Which solvable potential comes closest to a flat-bottomed well?

In the continuum in three dimensions, H = −∇² + V(r) (ħ = 1, mass ½), with V(r) = −20e^(−r⁴). With n radial nodes, bound the levels (n = 0, ℓ = 0) and (n = 0, ℓ = 1) by pointwise comparison with solvable potentials. Errors, in brackets, are relative to the binding energy.

Bounds are rounded outwards (lower ones down, upper ones up). Errors and the gap come from the printed numbers.

Let U be V plus the centrifugal term. If U − W ≥ c everywhere, min–max puts each level above c plus W's level, and U − W ≤ c puts it below. Each c is proved in interval arithmetic, for rounded parameters. Only some of the forms tried are listed. On each side the last is the best, leaving aside any that barely improves on a simpler one. Errors are measured from the middle of the node count's interval.

For n = 0, ℓ = 0, U = −20e^(−r⁴), and a validated node count gives −10.793 < E < −10.792.
- The Coulomb form, W = s(s − 1)/r² − b/r, has the level −b²/(2n + 2s)². With s = 1 and b = 3.68: W = −3.68/r and U − W ≥ −11.57, tightest at r ≈ 0.55. Adding −(3.68/2)² ≈ −3.39 gives E ≥ −15.0 (39%).
- The Pöschl–Teller form, W = α²s(s − 1)/sinh²(αr) − α²b(b + 1) sech²(αr), has the level −α²(b − s − 2n)² if b > s + 2n. With α = 0.91, s = 1 and b = 4.83: W = −23.31838509 sech²(0.91r) and U − W ≥ −0.03, tightest at r ≈ 0.61 and ∞. Adding −(0.91·3.83)² ≈ −12.15 gives E ≥ −12.2 (13%).
- From below, the search found no gain from moving s away from 1 in the Coulomb form.
- The oscillator form, W = s(s − 1)/r² + b²r², has the level b(4n + 2s + 1). With s = 1 and b = 3.57: W = 12.7449r² and U − W ≤ −19.97, tightest at r ≈ 0 and 1.1. Adding 3.57·3 ≈ 10.71 gives E ≤ −9.2 (15%).
- Pseudoharmonic, with s = 1.11 and b = 3.88: W = 0.1221/r² + 15.0544r² and U − W ≤ −22.524, tightest at r ≈ 0.33 and 0.99. Adding 3.88·3.22 ≈ 12.494 gives E ≤ −10.03 (7.1%).
The gap is 20%. This is how far the two best curves lie from U:
r | 0.16 | 0.34 | 0.58 | 0.86 | 1.2
probability inside r | 2% | 15% | 51% | 85% | 98%
Pöschl–Teller, below | 2.87 | 1.52 | 0.03 | 1.80 | 6.00
pseudoharmonic, above | 2.62 | 0.01 | 0.76 | 0.35 | 1.75

For n = 0, ℓ = 1, U = −20e^(−r⁴) + 2/r², and a validated node count gives −3.758 < E < −3.757.
- Pöschl–Teller, with α = 1.2, s = 2 and b = 3.95: W = 2.88/sinh²(1.2r) − 28.1556 sech²(1.2r) and U − W ≥ −0.047, tightest at r ≈ 0.74 and ∞. Adding −(1.2·1.95)² ≈ −5.476 gives E ≥ −5.53 (47%).
- The Morse form, W = α²b²(e^(−2α(r − s)) − 2e^(−α(r − s))), has the level −α²(b − n − ½)² if b > n + ½, on the whole line, which only lowers it. With α = 2.6, s = 0.584 and b = 1.36: W = 12.503296[e^(−5.2(r − 0.584)) − 2e^(−2.6(r − 0.584))] and U − W ≥ −0.054, tightest at r ≈ 0.29, 0.75 and ∞. Adding −(2.6·0.86)² ≈ −5.000 gives E ≥ −5.06 (35%).
- Pseudoharmonic, with s = 2.11 and b = 4.08: W = 2.3421/r² + 16.6464r² and U − W ≤ −24.254, tightest at r ≈ 0.44 and 0.94. Adding 4.08·5.22 ≈ 21.298 gives E ≤ −2.95 (21%).
- Pöschl–Teller, with α = 0.62, s = 2.23 and b = 12.4: W = 1.05437076/sinh²(0.62r) − 63.871904 sech²(0.62r) and U − W ≤ 36.7, tightest at r ≈ 0.49 and 1.0. Adding −(0.62·10.17)² ≈ −39.758 gives E ≤ −3.05 (19%).

By these comparisons, the step from (n = 0, ℓ = 0) up to (n = 0, ℓ = 1) is between 4.9 and 9.2.